Weighted clusters for the spin-1/2 Heisenberg model on the stacked honeycomb lattice, J = (1, 0.8)

Spins 1/2 sit on the infinite stacked honeycomb lattice (identical layers directly above each other). Its 3D cell has two sites (A1, A2), and A2(−1,0,0) is A2 shifted by (−1,0,0) cells. Each cell's five bonds form two symmetry classes:
class 1, J₁ = 1: A1–A2, A1–A2(−1,0,0), A1–A2(0,−1,0) (in a layer, making sheets)
class 2, J₂ = 0.8: A1–A1(0,0,1), A2–A2(0,0,1) (between layers, making chains)
H = Σ J Sᵢ·Sⱼ counts each bond once, with ħ = 1. Bound the ground-state energy per site, e.

Bounds are rounded outwards (lower ones down, upper ones up). Unless stated otherwise, gaps and percentages come from the printed numbers.

Let c₁, c₂ be the means of ⟨S·S⟩ over each class. Then e = 1.5 c₁ + 0.8 c₂. Adding angular momenta shows 3c₁ + c₂ ≥ −3/2 on a four-arm star (A1, A2, A1(0,0,1), A2(−1,0,0), A2(0,−1,0)) and 3c₁ + 2c₂ ≥ −7/4 on a five-arm star (A1, A2, A1(0,0,1), A1(0,0,−1), A2(−1,0,0), A2(0,−1,0)). Multiplying by 0.2 and 0.3 and summing gives e ≥ −0.8250.

Any state bounds e from above. These repeat a unit along the given cell vectors, perhaps with commuting or disjoint gates on top, so that interval arithmetic can evaluate them on the infinite lattice.
optimized unit | repeated by | e ≤
four unentangled spins | (1,0,0) (0,1,0) (0,0,2) | −0.575 + 10⁻⁶
four spins with 10 commuting gates exp(−iθSᶻSᶻ), one a bond, in local axes | (1,0,0) (0,1,0) (0,0,2) | −0.7027
one 16-site cluster | (2,−2,0) (1,1,0) (0,0,2) | −0.6637
one 16-site cluster joined by three 4-site and two 2-site gates | (2,−2,0) (1,1,0) (0,0,2) | −0.7077

For Anderson's cluster bound, spread one cell's total couplings, 3 for c₁ and 1.6 for c₂, over the matching terms in a cluster, to make an operator W. Averaged over its symmetry copies, ⟨W⟩ = 2e in the ground state, so e ≥ λ/2 for its lowest eigenvalue λ. The weights can be tuned, and other terms added with weights that cancel over equivalent places, since neither changes that average. These are six of 45 clusters tried with tuned weights, each the best trade-off of bound and simplicity in its size range, except V, picked as a weaker contrast:
I, A1 with four of its five neighbours: A1, A2(−1,0,0), A2(0,−1,0), A1(0,0,1), A1(0,0,−1)
II, A1 with its five neighbours: A1, A1(0,0,1), A1(0,0,−1), A2, A2(−1,0,0), A2(0,−1,0)
III, A1 with two of its five neighbours and eight further sites: A1, A1(0,0,1), A1(0,0,−1), A1(0,0,2), A1(0,0,−2), A2(0,0,1), A2(0,0,−1), A2(−1,0,1), A2(−1,0,−1), A2(0,−1,1), A2(0,−1,−1)
IV, a square with nine of its twelve neighbours: A1, A2, A2(0,0,1), A1(0,0,1), A1(0,0,−1), A2(0,0,−1), A1(1,0,0), A1(0,1,0), A1(1,0,1), A1(0,1,1), A2(0,0,2), A2(−1,0,0), A2(0,−1,0)
V, A1 with two of its five neighbours and ten further sites: A1, A1(0,0,1), A1(0,0,−1), A1(0,0,2), A1(0,0,−2), A1(0,0,3), A1(0,0,−3), A2(0,0,1), A2(0,0,−1), A2(−1,0,1), A2(−1,0,−1), A2(0,−1,1), A2(0,−1,−1)
VI, a square with its twelve neighbours: A1, A2, A2(0,0,1), A1(0,0,1), A1(0,0,−1), A2(0,0,−1), A1(0,0,2), A2(0,0,2), A1(1,0,0), A1(0,1,0), A2(−1,0,0), A2(0,−1,0), A1(1,0,1), A1(0,1,1), A2(−1,0,1), A2(0,−1,1)

The table has certified lower bounds on e, with the number of free weights in brackets. The gap is from a row's best bound to the best trial state's energy, relative to that energy's magnitude, 0.7077.
cluster | sites | bonds by class | equal weights | tuned weights | added pair terms | added four-site terms | gap | seconds
I | 5 | 2+2 | −0.8949 | none free | none free | none free | 26% | <0.1
II | 6 | 3+2 | −0.8081 | none free | none free | none free | 14% | <0.1
III | 11 | 6+4 | −0.8049 | −0.8045 (1) | −0.7799 (4) | −0.7797 (8) | 10% | 0.4
IV | 13 | 9+7 | −0.8603 | −0.7898 (10) | −0.7641 (37) | not run | 8.0% | 6
V | 13 | 6+6 | −0.8933 | −0.8045 (2) | −0.7788 (9) | −0.7774 (51) | 9.8% | 5
VI | 16 | 12+10 | −0.8989 | −0.7839 (4) | −0.7631 (11) | not run | 7.8% | 11
On VI, tuned weights close 60% of the gap from −0.8989 and added pair terms 11%.

Number the sites of IV from 1 to 13. Each row's terms share its weight evenly.
for | terms | equal weight | mean in a ground state of that W | tuned weight
c₁ | 1–2 | 1/3 | −0.255 | 0.72
c₁ | 1–12, 1–13 | 2/3 | −0.420 | 0.61
c₁ | 2–7, 2–8 | 2/3 | −0.392 | 0.78
c₁ | 3–4 | 1/3 | −0.383 | 0.3
c₁ | 3–9, 3–10 | 2/3 | −0.352 | 0.57
c₁ | 5–6 | 1/3 | −0.668 | 0.02
c₂ | 1–4 | 8/35 | −0.282 | 0.25
c₂ | 1–5 | 8/35 | −0.195 | 0.23
c₂ | 2–3 | 8/35 | −0.251 | 0.58
c₂ | 2–6 | 8/35 | −0.204 | 0.29
c₂ | 3–11 | 8/35 | −0.300 | 0.22
c₂ | 7–9, 8–10 | 16/35 | −0.499 | 0.03
Equal weights let c₁ be −0.668 on 5–6 but −0.255 on the equivalent 1–2. Tuning gives these two terms the weights 0.020 and 0.72, and both means become −0.362 in a mixture of the tuned W's lowest states. For total Sᶻ = 1/2, 3/2, 5/2, 7/2, 9/2, W's lowest levels are −1.5795, −1.5795, −1.5170, −1.4101, −1.1459, and no other sector goes below the least of them. With these rounded weights, interval Cholesky factorization proves W ≥ −1.5796, so e ≥ −0.7898.

That optimum still tells apart operators that the lattice makes equivalent. Added terms equalize the sets (a), (b) and (c) in turn, each the best of up to four tried, using 19 of the 27 further free weights.
set | added terms | mean just before its turn | weight
(a) | S·S on 1–3 | 0.194 | 0.361
(a) | S·S on 1–6 | 0.235 | −0.529
(a) | S·S on 2–4 | 0.232 | 0.02
(a) | S·S on 2–5 | 0.219 | −0.033
(a) | S·S on 2–9, 2–10 | 0.215 | −0.086
(a) | S·S on 3–7, 3–8 | 0.231 | −0.227
(a) | S·S on 4–11 | 0.238 | 0.033
(a) | S·S on 4–12, 4–13 | 0.237 | 0.292
(a) | S·S on 5–12, 5–13 | 0.248 | 0.223
(a) | S·S on 6–7, 6–8 | 0.247 | −0.201
(a) | S·S on 9–11, 10–11 | 0.248 | 0.147
(b) | S·S on 1–9, 1–10 | −0.225 | 0.393
(b) | S·S on 3–12, 3–13 | −0.218 | 0.108
(b) | S·S on 4–7, 4–8 | −0.221 | −0.065
(b) | S·S on 5–7, 5–8 | −0.234 | −0.073
(b) | S·S on 6–12, 6–13 | −0.235 | −0.255
(b) | S·S on 7–10, 8–9 | −0.232 | −0.108
(c) | S·S on 1–11 | −0.216 | 0.189
(c) | S·S on 3–5 | −0.216 | 0.064
(c) | S·S on 4–6 | −0.265 | −0.084
(c) | S·S on 6–9, 6–10 | −0.270 | −0.078
(c) | S·S on 7–11, 8–11 | −0.257 | −0.091
The twelve earlier weights are now 0.815, 1.216, 0.41, 0.214, 0.373, −0.028, 0.549, 0.46, 0.338, 0.098, 0.175, −0.02. With this rounding, W ≥ −1.5361, so e ≥ −0.7681, a gain of 0.0217. With unrounded weights, the three steps bring 83.4%, 3.2% and 13.4% of the gain. The table's −0.7641 comes from a separate certificate, with all 37 free weights tuned to seven decimals.

The best lower bound is the table's entry for VI with added pair terms, whose certificate isn't printed. So −0.7631 ≤ e ≤ −0.7077, which is 0.1327 to 0.1881 below the unentangled state's −0.575. Quantum Monte Carlo on 864 sites at temperature 1/40 gives an uncertified −0.7200 ± 0.0001, 78% of the way from the lower bound to the upper.
uncertified mean | optimum of cluster VI | best trial state | difference × coefficient in e
c₁ | −0.3524 | −0.3143 | 0.0572
c₂ | −0.2930 | −0.2953 | −0.0018
The last column adds up to 0.0554, which is cluster VI's gap.

Retuning cluster IV, without added terms, at other values of J₂ gives these bounds, beside its uncertified means:
J₂ | e ≥ | c₁ | c₂
0.2 | −0.6425 | −0.41 | −0.16
0.4 | −0.6815 | −0.39 | −0.23
0.6 | −0.7315 | −0.38 | −0.27
1 | −0.8546 | −0.34 | −0.34
1.2 | −0.9248 | −0.33 | −0.36
1.6 | −1.0775 | −0.29 | −0.40
Used as a trial state at another J₂, the original ground state has energy e + (c₂)(J₂ − 0.8), which can't be below that row's bound. Since e ≤ −0.7077, J₂ = 1.6 gives c₂ ≥ (−1.0775 + 0.7077)/0.8 ≥ −0.463 and J₂ = 0.2 gives c₂ ≤ (−0.6425 + 0.7077)/(−0.6) ≤ −0.108.